Raising a lower bound a few operators at a time: 5 electrons in 4 orbitals of MgC⁺ at 2.12 Å

MgC⁺, with its nuclei 2.12 Å apart along z. We keep 5 electrons in 4 delocalized ROHF/cc-pVDZ orbitals of the doublet, named by their main parts, and freeze the other 12. Filled in the mean field: 1 = s(C) + σ(Mg–C), 2 = s(C) − σ(Mg–C). Half filled: 3 = px(C). Empty: 4 = py(C).

Let a_p and b_p remove an up and a down electron from orbital p, and E_pq = a_p†a_q + b_p†b_q. Then H = Σ h_pq E_pq + ½ Σ (pq|rs) (E_pq E_rs − δ_qr E_ps) is defined by these rounded integrals, with h_pq = h_qp and (pq|rs) = (qp|rs) = (rs|pq). Any others are set to zero. That can drop small repulsion integrals, apart from their mean field, which we add to h. With that and the rounding, this H is only a model of the active space. Energies are in millihartree.
h11 = −2765, h22 = −2131, h33 = −2368, h44 = −2437, h12 = −66
(11|11) = 558, (11|22) = 439, (11|33) = 531, (11|44) = 559, (22|22) = 400, (22|33) = 415, (22|44) = 434, (33|33) = 552, (33|44) = 525, (44|44) = 623
(12|12) = 84, (13|13) = 106, (14|14) = 110, (23|23) = 25, (24|24) = 27, (34|34) = 29
(11|12) = 12, (22|12) = 28, (33|12) = 34, (44|12) = 49
(13|23) = 16, (14|24) = 27

E₀ is the lowest energy of this finite-basis H for 5 electrons with total spin 1/2. ⟨H⟩ is linear in the moments γ_pq = ⟨E_pq⟩ and Γ(pq|rs) = ⟨E_pq E_rs⟩ − δ_qr γ_ps, the spin-free one- and two-electron reduced density matrices (RDMs). As H is real, we can take the state to be real, with γ_pq = γ_qp and Γ(pq|rs) = Γ(rs|pq) = Γ(qp|sr). Minimizing ⟨H⟩ over all values of the moments that meet a chosen set of necessary conditions is a semidefinite program, and gives a lower bound (the variational 2-RDM method, or bootstrap).

Our operators are the excitations E_pq, the triplet excitations M_pq = √6 b_p†a_q, the singlet pairs S_pq = b_q a_p + b_p a_q, the triplet pairs T_pq = √6 a_q a_p, the hole pairs S† and T†, and c_p = √2 a_p and c†. The square roots only clear fractions. Averaging a state over all directions of its spin leaves γ and Γ unchanged, so we always do so, for trial states too. Then γ and Γ determine the averages of our operators' products. Normal ordering gives
⟨E_pq†E_rs⟩ = δ_pr γ_qs + Γ(qp|rs)
⟨M_pq†M_rs⟩ = 3δ_pr γ_qs − Γ(qp|rs) − 2Γ(qs|rp)
⟨S_pq†S_rs⟩ = Γ(pr|qs) + Γ(ps|qr)
⟨T_pq†T_rs⟩ = Γ(pr|qs) − Γ(ps|qr)
For holes, add 2δ_pq w_rs + 2δ_rs w_pq − δ_ps w_rq − δ_rq w_ps to each Γ(pq|rs), where w = δ − γ.

The N-representability conditions that we impose are:
- Sum rules, two for the number of electrons and one for the total spin: R = Σ γ_pp − 5, R_pq = Σ_r Γ(pq|rr) − 4γ_pq and V = Σ Γ(pq|qp) + 4 are zero.
- Box bounds: 0 ≤ γ_pp ≤ 2, 0 ≤ Γ(pp|qq) ≤ 4, and any other γ is within ±1 and Γ within ±2.
- ⟨A†A⟩ ≥ 0 for each single operator A above.
- The square O†O has ⟨O†O⟩ ≥ 0 for every real combination O of the operators in a chosen basis, so that their moment matrix ⟨A†B⟩ is positive semidefinite. It has a block for each type of operator, and the constant 1 counts as type E. Complete blocks give the P (S, T), Q (S†, T†) and G (E, M) conditions.

This H is small enough to diagonalize, so we do that first. To make a trial state, we take the main kets of the exact lowest state, and optimize and round their amplitudes. This trial state, which we don't normalize, gives an upper bound. In its kets, pq creates the singlet pair a_p†b_q† + a_q†b_p†, pp creates a_p†b_p†, and a lone p creates a_p†.
ψ = 50|11 22 3⟩ − 6|22 44 3⟩ − 4|11 44 3⟩ + 3|12 44 3⟩
Its energy is U ≈ −7871.877, and its correlation energy, counted from its first ket, is 18.9. The orbitals hold 1.96, 1.98, 1.00 and 0.05 electrons, each rounded separately. By the gap we mean U minus the lower bound, and by a gain or loss a rise or fall of the lower bound. We also solve with complete blocks beforehand, and use that bound and E₀ to judge our progress and decide when to stop.

We start with an empty basis. The bound is then −9223.

At each step we look for single operators or small groups that would rule out the current minimizer, and shortlist them, mainly by cheap estimates that use ψ. We try each candidate by solving again, and keep the one that raises the bound most per operator. Those that we show or work through are picked afterwards: the winner, and a sample that favours large gains and violations. Choices are made before rounding, and ties or very near ties are broken arbitrarily. Gains, losses and computed bounds follow from the rounded gaps, so a very small gain or loss shows as zero. Moments, matrix entries, weights and other diagnostics are each rounded from unrounded values, so they can disagree in the last digits, or show as zero when small. Numbers are computed in floating point unless they are called proved. Proved bounds are rounded outwards, and the windows between them come from the printed numbers, as do percentages. By the minimizer we mean the optimal moments, taken near their analytic centre if they aren't unique.

The dual solution is a certificate: it writes ⟨H⟩ as the bound plus nonnegative terms, such as weighted squares. A term's slack is its value in ψ, so the slacks add up to the gap and show where the bound, or ψ, falls short. In a tight certificate, an operator's square can therefore have a large weight only if the operator nearly annihilates ψ. A certificate's split into squares isn't unique, so squares that we quote in different places can come from different splits. In tables, O combines the new operators, and perhaps some already in the basis, so that its square has a negative average at the minimizer.

Step 1. The gap is 1351. We try 22 candidates, and show 8.
Terms with most slack, taking at most one from each block: 106(2 + Γ(13|13)) has 212; 110(2 + Γ(14|14)) has 194.
The off-diagonal moments that lower the minimizer's energy most, relative to ψ, are Γ(13|13) = −2 (0.00 in ψ; coefficient 106 in ⟨H⟩, counting every term with this moment), Γ(14|14) = −2 (−0.23 in ψ; coefficient 110 in ⟨H⟩), Γ(12|44) = −2 (−0.05 in ψ; coefficient 98 in ⟨H⟩) and Γ(12|12) = −2 (0.02 in ψ; coefficient 84 in ⟨H⟩).
add | O | ⟨O†O⟩ | in ψ | gain
E12, E21, E44 | E12 + E21 + E44 | −12 | <0.1 | 298
E13, E31, E32 | E13 + E31 + E32 | −12 | 2.0 | 315
M11, M12 | M11 + M12 | −18 | <0.1 | 96
M11, M12, M22 | M12 + 0.8 M11 − 0.6 M22 | −22 | <0.1 | 108
M13, M23 | M13 − M23 | −12 | <0.1 | 105
M21, M44 | M21 − M44 | −12 | <0.1 | 151
S14, S24 | S14 + S24 | −8.0 | 0.01 | 181
S11†, S22†, S33†, S44† | S11† + S22† + S33† + 0.8 S44† | −41 | 1.4 | 739
We keep S11†, S22†, S33† and S44†. To see why S11† and S44† go together, note that S11†|22 44 3⟩ = S44†|11 22 3⟩. These kets have amplitudes −6 and 50 in ψ, so they cancel in S11† + 0.12 S44†. Its square averages to 0 in ψ, against 0.056 for S11† alone. The new certificate has S44† in the square of S11† + 0.26 S33† + 0.25 S22† + 0.21 S44†, with weight 132, and its cross terms with S44† supply all of the coefficient 110 of Γ(14|14) in ⟨H⟩.

Step 2. The gap is 612. We try 22 candidates, and show 8.
Off the diagonal, the energy is lowered most by Γ(12|44) = −2 (−0.05 in ψ; coefficient 98 in ⟨H⟩), Γ(12|33) = −2 (−0.02 in ψ; coefficient 68 in ⟨H⟩) and Γ(12|22) = −2 (−0.01 in ψ; coefficient 56 in ⟨H⟩).
The minimizer has Γ(11|12) = 2 (−0.01 in ψ; coefficient 24 in ⟨H⟩), γ12 = −1 (−0.02 in ψ; coefficient −132 in ⟨H⟩), γ11 = 1.99, γ22 = 2.00, Γ(11|11) = 1.99, Γ(11|22) = 3.98 and Γ(12|21) = −1.99. For O = S11† − S12†,
⟨O†O⟩ = [4 − 4γ11 + 2Γ(11|11)] + [2 − γ11 − γ22 + Γ(11|22) + Γ(12|21)] − 2[2Γ(11|12) − 2γ12] = 0.02 + 0.00 − 12.00 = −11.98, against less than 0.1 in ψ.
Adding S12† would constrain Γ(14|24), Γ(13|23), γ12, Γ(11|12) and Γ(12|22), whose box-bound terms have slack 102 + 64 + 42 + 40 + 24 = 272. It gains 287.
Other candidates:
add | O | ⟨O†O⟩ | in ψ | gain
E12, E44 | E12 + E44 | −3.8 | 0.06 | 127
E14, E24 | E14 + E24 | −4.0 | 0.10 | 108
M11, M12 | M11 + M12 | −18 | <0.1 | 96
M12, M44 | M12 − M44 | −11 | 0.1 | 158
M14, M24 | M14 − M24 | −12 | <0.1 | 195
M21, M44 | M21 − M44 | −11 | <0.1 | 155
S14, S24 | S14 + S24 | −7.6 | 0.01 | 184
We keep S12†, which puts a singlet pair into s(C) + σ(Mg–C) and s(C) − σ(Mg–C). Note that S12†|12 44 3⟩ = −S44†|11 22 3⟩. These kets have amplitudes 3 and 50 in ψ, so they cancel in S12† + 0.06 S44†. Its square averages to 0 in ψ, against 0.014 for S12† alone. The new certificate has S12† in the square of S12† + 0.11 S44† − 0.09 S11† + 0.07 S33† + …, with weight 119, and its cross terms with S12† supply all of the coefficient 54 of Γ(14|24) in ⟨H⟩.

Step 3. The gap is 325. We try 22 candidates, and show 11.
Terms with most slack: 54(2 + Γ(14|42)) has 109; 84(1 + γ12) has 82.
(a) The minimizer has Γ(14|42) = −2 (0.02 in ψ; coefficient 54 in ⟨H⟩), Γ(12|44) = −2 (−0.05 in ψ; coefficient 98 in ⟨H⟩), γ22 = 1.98, γ44 = 0.08, Γ(11|22) = 3.93, Γ(12|21) = −1.93 and Γ(44|44) = 0.02. For O = M12 − M44,
⟨O†O⟩ = [3γ22 − 2Γ(11|22) − Γ(12|21)] + [3γ44 − 3Γ(44|44)] + 2[Γ(12|44) + 2Γ(14|42)] = 0.01 + 0.18 − 12.00 = −11.81, against 0.1 in ψ.
Adding M12 and M44 would constrain Γ(14|42) and Γ(12|44), whose box-bound terms have slack 109 + 59 = 168. They gain 160.
(b) The minimizer has Γ(11|44) = 0.12, Γ(14|41) = −0.06, Γ(22|44) = 0.12 and Γ(24|42) = −0.06. For O = M14 − M24,
⟨O†O⟩ = [3γ44 − 2Γ(11|44) − Γ(14|41)] + [3γ44 − 2Γ(22|44) − Γ(24|42)] + 2[2Γ(12|44) + Γ(14|42)] = 0.06 + 0.06 − 12.00 = −11.88, against less than 0.1 in ψ.
Adding M14 and M24 would constrain Γ(14|42) and Γ(12|44), whose box-bound terms have slack 109 + 59 = 168. They gain 131.
Gains from other candidates: E21 and E44 → 58; M13 and M23 → 42; M21 and M44 → 159; S14 and S24 → 140; S13† and S23† → 33; S14† and S24† → 115; T13† and T23† → 154; T14† and T24† → 84; c1† and c2† → 82.
We keep M12 and M44. Since M12 puts an electron into the nearly full s(C) + σ(Mg–C), it nearly annihilates ψ, and its square averages to only 0.084 there. The new certificate has M12 in the square of M12 − 0.39 M44, with weight 35, and its cross terms with M12 supply all of the coefficient 54 of Γ(14|42) in ⟨H⟩.

Step 4. The gap is 165.3. We try 22 candidates, and show 9.
Terms with most slack: 84(1 + γ12) has 82; 32(2 + Γ(13|32)) has 64.
(a) The minimizer has Γ(13|32) = −2 (0.01 in ψ; coefficient 32 in ⟨H⟩), γ22 = 1.99, γ33 = 0.93, Γ(11|22) = 3.93, Γ(12|21) = −1.94, Γ(12|33) = −0.03 and Γ(33|33) = 0.02. For O = M12 − 0.7 M33,
⟨O†O⟩ = [3γ22 − 2Γ(11|22) − Γ(12|21)] + 0.49[3γ33 − 3Γ(33|33)] + 1.4[Γ(12|33) + 2Γ(13|32)] = 0.05 + 1.34 − 5.64 = −4.25, against 1.6 in ψ.
Adding M33 would constrain Γ(13|32), whose box-bound term has slack 64. It gains 60.1.
(b) The minimizer has Γ(12|22) = −0.99 (−0.01 in ψ; coefficient 56 in ⟨H⟩) and Γ(22|22) = 1.99. For O = M12 − M22,
⟨O†O⟩ = [3γ22 − 2Γ(11|22) − Γ(12|21)] + [3γ22 − 3Γ(22|22)] + 6Γ(12|22) = 0.05 + 0.00 − 5.94 = −5.89, against 0.02 in ψ.
Adding M22 gains 82.3.
Gains from other candidates: E11, E12 and E44 → 56.9; E21, E22 and E44 → 60.6; E31 and E32 → 45.9; M21, M22 and M33 → 116.9; T14 and T24 → 5.1; T13† and T23† → 95.8; c1† and c2† → 81.7.
We keep M22, which flips the spin in s(C) − σ(Mg–C). The operator M22 − 0.7 M12 puts an electron into the combination of orbitals φ2 − 0.7φ1 (where φ_p is orbital p), which already holds 2.00 electrons. So its square averages to only 0.0034 in ψ, against 0.021 for M22 alone. The new certificate has M22 in the square of M12 − 0.69 M22 − 0.4 M44, with weight 20.

Step 5. The gap is 83.0. We try 22 candidates, and show 10.
Slack in each block or other part of the certificate, leaving out any that rounds to zero: box bounds 71, single operators 4, M 2, S† 6.
Terms with most slack: 32(2 + Γ(13|32)) has 64.
The minimizer has Γ(12|44) = −2 (−0.05 in ψ; coefficient 98 in ⟨H⟩). For A = S14† and B = S24†,
⟨A†A⟩ = 2 − γ11 − γ44 + Γ(11|44) + Γ(14|41) = 0
⟨A†B⟩ = −γ12 + Γ(12|44) + Γ(14|42) = −1.02, ⟨B†B⟩ = 2 − γ22 − γ44 + Γ(22|44) + Γ(24|42) = 0
So O = A + B has ⟨O†O⟩ = −2.0, against 0 in ψ.
Adding S14† and S24† would constrain Γ(12|44), whose box-bound term has slack 6. They gain 6.1, though neither helps alone.
Other candidates:
add | O | ⟨O†O⟩ | in ψ | gain
E12, E21, E44 | E44 + 0.7 E12 + 0.7 E21 | −5.4 | 0.03 | 5.8
E12, E33 | E12 − 0.8 E33 | −2.3 | 0.72 | 4.7
E13, E23 | E13 + E23 | −3.9 | 0.05 | 62.6
M11 | M11 + 0.8 M12 | −0.15 | 0.008 | 4.9
M14, M24 | M14 − M24 | −5.9 | 0.02 | 5.9
M33 | M12 − 0.5 M33 | −1.4 | 0.83 | 29.1
S33, S44 | S33 + S44 | −1.1 | 0.11 | 0.3
T13, T23 | T13 − T23 | −2.0 | 6.0 | 3.0
T13†, T23† | T13† − T23† | −7.9 | 0.01 | 13.6
We keep E13 and E23. Since E13 puts an electron into the nearly full s(C) + σ(Mg–C), it nearly annihilates ψ, and its square averages to only 0.018 there. The new certificate has E13 in the square of E23 + 0.88 E13, with weight 18, and its cross terms with E13 supply all of the coefficient 32 of Γ(13|32) in ⟨H⟩.

Step 6. The gap is 20.36. We try 22 candidates, and show 11.
Slack by part: box bounds 6.2, single operators 4.8, E 0.8, M 1.9, S† 6.7.
Terms with most slack: the square of S11† + 0.93 S12† + 0.37 S44† + 0.31 S33† + … with weight 56 has 7; 3.0(2 + Γ(12|44)) has 6; the square of M12 − 0.41 M44 − 0.28 M22 with weight 30 has 1.9.
(a) The minimizer has Γ(12|33) = 1.83 (−0.02 in ψ; coefficient 68 in ⟨H⟩), γ22 = 1.96, γ33 = 1.01, Γ(11|22) = 3.84, Γ(12|21) = −1.86, Γ(13|32) = −0.05 and Γ(33|33) = 0.02. For O = M12 + 0.5 M33,
⟨O†O⟩ = [3γ22 − 2Γ(11|22) − Γ(12|21)] + 0.25[3γ33 − 3Γ(33|33)] − [Γ(12|33) + 2Γ(13|32)] = 0.06 + 0.74 − 1.73 = −0.93, against 0.83 in ψ.
Adding M33 gains 4.78.
(b) The minimizer has γ12 = −0.042 (−0.023 in ψ; coefficient −132 in ⟨H⟩), Γ(11|12) = 0.005 (−0.009 in ψ; coefficient 24 in ⟨H⟩), γ11 = 1.944 (1.965 in ψ) and Γ(11|11) = 1.944. For O = M11 + 0.8 M12,
⟨O†O⟩ = [3γ11 − 3Γ(11|11)] + 0.64[3γ22 − 2Γ(11|22) − Γ(12|21)] + 1.6[3γ12 − 3Γ(11|12)] = 0.00 + 0.04 − 0.23 = −0.19, against 0.008 in ψ.
Adding M11 gains 6.08.
Gains from other candidates: E12 and E44 → 5.71; E21 and E33 → 4.39; E21, E33 and E44 → 5.74; E21 and E44 → 5.73; M13 and M23 → 5.02; M14 and M24 → 5.83; S13† and S23† → 5.39; S14† and S24† → 6.07; T14† and T24† → 5.54.
We keep M11, which flips the spin in s(C) + σ(Mg–C).

Step 7. The gap is 14.28. We try 22 candidates, and show 10.
(a) The minimizer has Γ(12|44) = −2 (−0.05 in ψ; coefficient 98 in ⟨H⟩). For A = S14† and B = S24†,
⟨A†A⟩ = 2 − γ11 − γ44 + Γ(11|44) + Γ(14|41) = 0
⟨A†B⟩ = −γ12 + Γ(12|44) + Γ(14|42) = −1.06, ⟨B†B⟩ = 2 − γ22 − γ44 + Γ(22|44) + Γ(24|42) = 0
So O = A + B has ⟨O†O⟩ = −2.1, against 0 in ψ.
Adding S14† and S24† would constrain Γ(12|44), whose box-bound term has slack 5.9. They gain 6.28, though neither helps alone.
(b) The minimizer has Γ(12|33) = 1.98 (−0.02 in ψ; coefficient 68 in ⟨H⟩), γ22 = 1.99, γ33 = 0.84, Γ(11|22) = 3.95, Γ(12|21) = −1.97, Γ(13|32) = −0.01 and Γ(33|33) = 0.01. For O = M12 + 0.6 M33,
⟨O†O⟩ = [3γ22 − 2Γ(11|22) − Γ(12|21)] + 0.36[3γ33 − 3Γ(33|33)] − 1.2[Γ(12|33) + 2Γ(13|32)] = 0.04 + 0.90 − 2.35 = −1.41, against 1.2 in ψ.
Adding M33 gains 5.67.
Gains from other candidates: E12 and E44 → 5.81; E21 and E44 → 5.86; M13 and M23 → 5.84; M21 and M33 → 6.22; S14 and S24 → 5.22; S33 and S44 → 4.06; S13† and S23† → 5.92; T14† and T24† → 5.79.
We keep M33, which flips the spin in px(C).

If a square averages to −v at the minimizer, forcing it up to zero should raise the bound by about kv²/2, where k is its stiffness. A new operator often gains more than that, since it allows other squares too. One extra solve gives the stiffness of every square: 1/k = gᵀ(∇²Φ)⁻¹g, where g is the gradient of that average with respect to the independent moments, and Φ = −μ Σ log det is the interior-point solver's barrier, summed over the blocks and scalar inequalities, at the central path's point with μ = gap/200. These estimates can be a poor guide, so we leave them out at steps where box bounds account for much of the gap, and out of a step's table, or its set of worked examples, if that has an estimate far above the gap.

Step 8. The gap is 8.61. We try 16 candidates, and show 7.
Terms with most slack: the square of S11† + 0.43 S33† + 0.33 S22† + 0.3 S44† + … with weight 46 has 4.4; the square of S13† with weight 64 has 1.1; the square of E13 + 0.92 E23 with weight 21 has 1.0.
(a) The minimizer has Γ(34|34) = −0.70 (0.00 in ψ; coefficient 29 in ⟨H⟩), γ33 = 0.86, γ44 = 0.18 and Γ(34|43) = 0.02. For O = E34 + 0.6 E43,
⟨O†O⟩ = [γ44 + Γ(34|43)] + 0.36[γ33 + Γ(34|43)] + 1.2Γ(34|34) = 0.20 + 0.32 − 0.84 = −0.32, against 0.38 in ψ.
Adding E34 and E43 would give the enlarged matrix the lowest eigenvalue −0.24, whose eigenvector's square has stiffness 36, which suggests a gain of 1.0. They gain 0.97, though neither helps alone.
(b) The minimizer has Γ(33|33) = 0.01 and Γ(44|44) = 0. For O = S33 + S44,
⟨O†O⟩ = 2Γ(33|33) + 2Γ(44|44) + 4Γ(34|34) = 0.02 + 0.00 − 2.80 = −2.78, against 0.11 in ψ.
Adding S33 and S44 would give eigenvalue −1.4 and stiffness 6.4, so we expect 6.3. They gain 3.40.
(c) The minimizer has Γ(12|44) = −0.154 (−0.05 in ψ; coefficient 98 in ⟨H⟩), Γ(11|22) = 3.937 (3.90 in ψ), γ11 = 1.977, γ22 = 1.990, Γ(12|12) = 0.012, Γ(12|21) = −1.964 and Γ(14|42) = 0.016. For O = M21 + 0.7 M12 − 0.4 M44,
⟨O†O⟩ = [3γ11 − 2Γ(11|22) − Γ(12|21)] + 0.49[3γ22 − 2Γ(11|22) − Γ(12|21)] + 0.16[3γ44 − 3Γ(44|44)] − 4.2Γ(12|12) + 1.36[Γ(12|44) + 2Γ(14|42)] = 0.021 + 0.029 + 0.086 − 0.050 − 0.166 = −0.080, against 0.0001 in ψ.
Adding M21 would give eigenvalue −0.058 and stiffness 210, so we expect 0.35. It gains 0.55.
Gains from other candidates: M14 and M24 → 0.56; M34 and M43 → 1.93; S14† and S24† → 0.98; T13† and T23† → 0.43.
We keep S33 and S44.

Step 9. The gap is 5.21. We try 20 candidates, and show 10.
Terms with most slack: the square of S11† + 0.4 S22† + 0.34 S12† + 0.23 S44† + … with weight 110 has 1.2; the square of E13 + 0.58 E23 with weight 33 has 1.1; the square of S13† with weight 52 has 0.9.
(a) The minimizer has Γ(12|44) = −0.41 (−0.05 in ψ; coefficient 98 in ⟨H⟩), γ44 = 0.10, Γ(11|44) = 0.12, Γ(14|41) = −0.07, Γ(14|42) = 0.16, Γ(22|44) = 0.16 and Γ(24|42) = −0.09. For O = M14 − M24,
⟨O†O⟩ = [3γ44 − 2Γ(11|44) − Γ(14|41)] + [3γ44 − 2Γ(22|44) − Γ(24|42)] + 2[2Γ(12|44) + Γ(14|42)] = 0.13 + 0.07 − 1.32 = −1.12, against 0.02 in ψ.
Adding M14 and M24 would give eigenvalue −0.54 and stiffness 11, so we expect 1.6. They gain 1.53, though neither helps alone.
(b) The minimizer has Γ(12|33) = 0.29 (−0.02 in ψ; coefficient 68 in ⟨H⟩). For A = T23† and B = T13†,
⟨A†A⟩ = 6 − 3γ22 − 3γ33 + Γ(22|33) − Γ(23|32) = 0
⟨A†B⟩ = −3γ12 + Γ(12|33) − Γ(13|32) = 0.44, ⟨B†B⟩ = 6 − 3γ11 − 3γ33 + Γ(11|33) − Γ(13|31) = 0.08
So O = A − 0.9B has ⟨O†O⟩ = −0.73, against 0.009 in ψ.
Adding T13† and T23† would give eigenvalue −0.40 and stiffness 15, so we expect 1.2. They gain 1.72.
(c) The minimizer has γ11 = 1.94, γ33 = 0.99, Γ(12|21) = −1.89, Γ(12|33) = 0.29, Γ(33|33) = 0, Γ(33|44) = 0.14 and Γ(44|44) = 0. For O = E21 + 0.9 E44 − 0.3 E33,
⟨O†O⟩ = [γ11 + Γ(12|21)] + 0.81[γ44 + Γ(44|44)] + 0.09[γ33 + Γ(33|33)] + 1.8Γ(12|44) − 0.6Γ(12|33) − 0.54Γ(33|44) = 0.05 + 0.08 + 0.09 − 0.74 − 0.17 − 0.08 = −0.77, against 0.11 in ψ.
Adding E21, E33 and E44 would give eigenvalue −0.40 and stiffness 14, so we expect 1.1. They gain 1.28, though none of them helps alone.
Gains from other candidates: E21 and E33 → 0.06; S11 → 0.84; S11 and S22 → 1.47; S22 → 0.46; S14† and S24† → 1.42; T14 and T24 → 0.39; T14† and T24† → 0.85.
We keep T13† and T23†. The operator T13† − 1.4 T23† puts an electron into the combination of orbitals φ1 − 1.4φ2, which already holds 2.00 electrons. So its square averages to only 0.012 in ψ, against 0.053 for T13† alone. The new certificate has T13† in the square of T23† − 0.2 T13†, with weight 21, and its cross terms with T13† supply 8.1 of the coefficient 32 of Γ(13|32) in ⟨H⟩.

Steps 10 and 11, showing only what we keep:
step | gap | add | O | ⟨O†O⟩ | in ψ | gain
10 | 3.49 | M21 | M21 + 0.8 M12 − 0.7 M44 | −0.22 | 0.001 | 0.73
11 | 2.760 | S11, S12, S22 | S44 + 0.1 S11 + 0.1 S12 + 0.1 S22 | −0.086 | 0.0047 | 0.903

With 20 operators added, the bound is −7873.734 and the gap is 1.857. We stop here, because little is left to gain in this way.

To judge what completing one block would gain, we can add up kv²/2 over the negative eigenvectors that it would have at the last minimizer:
block | lowest eigenvalue | Σ kv²/2 | gain
E | −0.012 | 0.048 | 0.026
M | −0.044 | 0.084 | 0.028
S | 0 | 0 | 0.000
S† | −0.016 | 0.074 | 0.031
T | 0.036 | 0 | 0.000
T† | −0.025 | 0.043 | 0.026
Completing every block, which gives all of P, Q and G, would leave a gap of 1.817. Adding the T1 and T2 conditions as well, ⟨O†O + OO†⟩ ≥ 0 for every cubic O, would leave 0.091.

A cheaper search takes the candidate with the highest score per operator at each step, without trying the others. Let −v be the lowest eigenvalue that the candidate's block would have at the minimizer, and s the average in ψ of that eigenvector's square. To offset the factors √6, we divide the violations in blocks M, T and T† by 3 before comparing them. From the same start, each score picks up to 14 operators, and stops sooner if it finds no candidate that fits. These are its picks, and the gap after each:
By the violation v: S11† and S12† → 1255; S22† → 1063; S33† → 739; S44† → 325; S14 and S24 → 184.6; S13 and S23 → 80.2; S33 and S44 → 74.5; E12 and E44 → 59.3; E33 → 41.7.
By the relative violation v/(v + s): S14† and S24† → 1189; M13 and M23 → 1057; M31 → 795; M32 → 736; T14† and T24† → 736; T13† and T23† → 696; E13 and E23 → 667; S11† and S12† → 602.
By their product v²/(v + s): S11† and S12† → 1255; S22† → 1063; S33† → 739; S44† → 325; S14 and S24 → 184.6; S13 and S23 → 80.2; S33 and S44 → 74.5; E21 and E44 → 59.3; E33 → 43.4.
The search above left 5.21 after 14 operators.

For a proof in whole numbers, we take the conditions that we chose, and leave out operators or split blocks wherever that loses little. We then search for whole numbers near their sum-of-squares certificate for 40⟨H⟩, by lattice reduction and simulated annealing, having found nothing good enough for 10⟨H⟩ or 20⟨H⟩. Each Gram matrix Z below is given by its lower triangle. It is positive semidefinite, since in Gaussian elimination no pivot is negative, and a zero pivot has only zeros beside it, and so Σ Z_AB ⟨A†B⟩ ≥ 0.

E13: 1388
E23: 364 106
Pivots: 1388, 11

M11: 3675
M12: 1598 1199
M22: 425 −352 681
M21: −106 312 −366 275
M44: −787 −467 43 −73 247
M33: −79 −58 16 −14 23 3
Pivots: 3675, 504, 60, 5.0, 36, 0.10

S44: 562
S33: 109 34
S11: 82 16 12
S12: 69 12 10 9
S22: 41 8 6 5 3
Pivots: 562, 13, 0.03, 0.29, 0

S11†: 5914
S12†: 1758 5273
S22†: 1302 −1232 1521
S33†: 1044 308 242 193
S44†: 1018 471 229 181 187
Pivots: 5914, 4750, 683, 8.5, 0.10

T23†: 294
T13†: −132 61
Pivots: 294, 1.7

Single squares, with |O|² = O†O: 1345|S13†|²
Sum rules: −53165 R + 9707 R11 + 2840 R12 + 6369 R22 + 9969 R33 + 11077 R44 + 626 V
Subtract the averages of all these from 40⟨H⟩. For example, these coefficients of 40⟨H⟩ split as follows:
Γ(12|21): 3360 = −3174 (M) + 9 (S) + 5273 (S†) + 1252 (sum rules)
Γ(12|44): 3920 = 1080 (M) + 2840 (sum rules)
Γ(13|31): 4240 = 1388 (E) + 316 (M) + 1345 (single squares) − 61 (T†) + 1252 (sum rules)
Γ(14|14): 4400 = 328 (S) + 4072 (S†)
Γ(14|24): 2160 = 276 (S) + 1884 (S†)
Γ(23|32): 1000 = 106 (E) − 64 (M) − 294 (T†) + 1252 (sum rules)
Γ(24|24): 1080 = 164 (S) + 916 (S†)
The remainder is −314955 + 2Γ(11|44), which by the box bounds is at least −314955.
So E₀ ≥ −314955/40. The computed bound was −7873.734, so this shorter proof gives up 0.141.

With the trial state, we have proved −7873.875 ≤ E₀ ≤ −7871.876, a window of 1.999, or 11% of ψ's correlation energy. Our earlier diagonalization gave E₀ ≈ −7871.927, so the lower bound is off by 1.948 and the upper by 0.051.